Building a superpotential for an attractive power law, one function at a time

In the continuum in three dimensions, H = −∇² + V(r) (ħ = 1, mass ½), with V(r) = −1/r^(1/4). Bound the lowest level E with ℓ = 0 and with ℓ = 1 by factorizing H. Errors are relative to the binding energy.

Bounds are rounded outwards (lower ones down, upper ones up). Errors come from the printed numbers, unless stated otherwise.

For ℓ = 0 and any φ(r), let A = d/dr − 1/r + φ. On reduced radial functions H = A†A + L, where L = V + φ′ + 2φ/r − φ², so E ≥ inf L (Barta), as A†A ≥ 0. If the solution of Au = 0 has a finite norm and energy, it gives the upper bound ⟨L⟩. Maximizing inf L is a convex problem. Of 28 candidate terms, each step adds the one that does best and can be rounded and proved in interval arithmetic, with near ties going to the shorter formula. A few of the others, picked by rank, are compared with it, using unrounded and uncertified optima. The tables give each step's bounds, L at a few radii, and the time to round and prove the lower bound. Errors are measured from the middle of the node count's interval.

1. Alone, a constant leaves an error of 4.8%. Using 1/r^(1/8) instead would make it 1.4 times as large, and using 1/(20 + r) instead would make it 1.5 times as large. With φ = 0.3, L = 0.6/r − 1/r^(1/4) − 0.09 ≥ −0.651, tightest at r ≈ 3.2. Here u = r exp(−0.3r).
2. Adding 1/(5 + r) removes 94% of the error. That gain would be 95% as large with e^(−0.2r), 73% with r e^(−0.0025r²) and under 1% with 1/r. With φ = 0.51 − 1.943/(5 + r), L = 1.02/r − 1/r^(1/4) − 0.2601 − 3.886/(r(5 + r)) + 1.98186/(5 + r) − 1.832249/(5 + r)² ≥ −0.6231, tightest at r ≈ 2.3 and 7.2. Here u = r (5 + r)^(1.943) exp(−0.51r).
3. Adding r/√(1 + r²) removes 81% of the error. That gain would be 98% as large with r/(4 + r²), 37% with r e^(−r²) and under 1% with 1/r. With φ = 0.434 − 1.92/(5 + r) + 0.0716r/√(1 + r²), L = 0.868/r − 1/r^(1/4) − 0.188356 + 0.2148/√(1 + r²) − 0.0621488r/√(1 + r²) − 3.84/(r(5 + r)) + 1.66656/(5 + r) − 0.00512656r²/(1 + r²) + 0.274944r/((5 + r)√(1 + r²)) − 1.7664/(5 + r)² − 0.0716r²/(1 + r²)^(3/2) ≥ −0.6217, tightest at r ≈ 2.3 and 6.3.

A validated node count gives −0.62136501 < E < −0.62136500.
step | lower | error | upper | error | L(0.7) | L(2.3) | L(4.3) | L(7.1) | L(10) | time
1 | −0.651 | 4.8% | −0.6177 | 0.59% | −0.326 | −0.641 | −0.645 | −0.618 | −0.592 | 7 ms
2 | −0.6231 | 0.28% | −0.621308 | 0.0092% | −0.5789 | −0.6230 | −0.6226 | −0.6230 | −0.6224 | 30 ms
3 | −0.6217 | 0.054% | −0.6213634 | 0.00026% | −0.61900 | −0.62168 | −0.62151 | −0.62165 | −0.62060 | 80 ms

Refitting without one term multiplies the final unrounded error by 75 (a constant), 72 (1/(5 + r)) and 5.3 (r/√(1 + r²)). At step 3 the dual optimum (uncertified), the lowest-energy distribution that these terms can't rule out, puts probabilities 0.009, 0.408 and 0.583 at r ≈ 0.443, 2.26 and 6.43. Its ⟨r⟩ ≈ 4.67 and ⟨V⟩ ≈ −0.710 compare with the true 4.71 and −0.710.

For ℓ = 1, L = V + φ′ + 4φ/r − φ².

1. Alone, a constant leaves an error of 2.4%. Using 1/r^(1/8) instead would make it 1.4 times as large, and using 1/(20 + r) instead would make it 1.8 times as large. With φ = 0.28, L = 1.12/r − 1/r^(1/4) − 0.0784 ≥ −0.534, tightest at r ≈ 7.4. Here u = r² exp(−0.28r).
2. Adding 1/(10 + r) removes 97% of the error. That gain would be 97% as large with e^(−0.1r). With φ = 0.468 − 3.56/(10 + r), L = 1.872/r − 1/r^(1/4) − 0.219024 − 14.24/(r(10 + r)) + 3.33216/(10 + r) − 9.1136/(10 + r)² ≥ −0.52166, tightest at r ≈ 5.6 and 14. Here u = r² (10 + r)^(3.56) exp(−0.468r).
3. Adding r/√(4 + r²) removes 80% of the error. That gain would be 96% as large with r/(25 + r²). With φ = 0.392 − 3.46/(10 + r) + 0.07118r/√(4 + r²), L = 1.568/r − 1/r^(1/4) − 0.153664 + 0.3559/√(4 + r²) − 0.05580512r/√(4 + r²) − 13.84/(r(10 + r)) + 2.71264/(10 + r) − 0.0050665924r²/(4 + r²) + 0.4925656r/((10 + r)√(4 + r²)) − 8.5116/(10 + r)² − 0.07118r²/(4 + r²)^(3/2) ≥ −0.521324, tightest at r ≈ 5.1 and 11.

A validated node count gives −0.521242293 < E < −0.521242292.
step | lower | error | upper | error | L(2) | L(5.3) | L(8.4) | L(12) | L(20) | time
1 | −0.534 | 2.4% | −0.5194 | 0.35% | −0.359 | −0.526 | −0.532 | −0.522 | −0.495 | 7 ms
2 | −0.52166 | 0.080% | −0.5212324 | 0.0019% | −0.5029 | −0.52164 | −0.52152 | −0.52162 | −0.52108 | 30 ms
3 | −0.521324 | 0.016% | −0.52124201 | 0.000054% | −0.52000 | −0.521321 | −0.521276 | −0.521319 | −0.520244 | 60 ms

At step 3 the dual optimum (uncertified), the lowest-energy distribution that these terms can't rule out, puts probabilities 0.003, 0.411 and 0.586 at r ≈ 1.05, 5.07 and 11.4. Its ⟨r⟩ ≈ 8.77 and ⟨V⟩ ≈ −0.596 compare with the true 8.80 and −0.596.

These factorizations alone put the excitation energy between 0.10003 and 0.10046.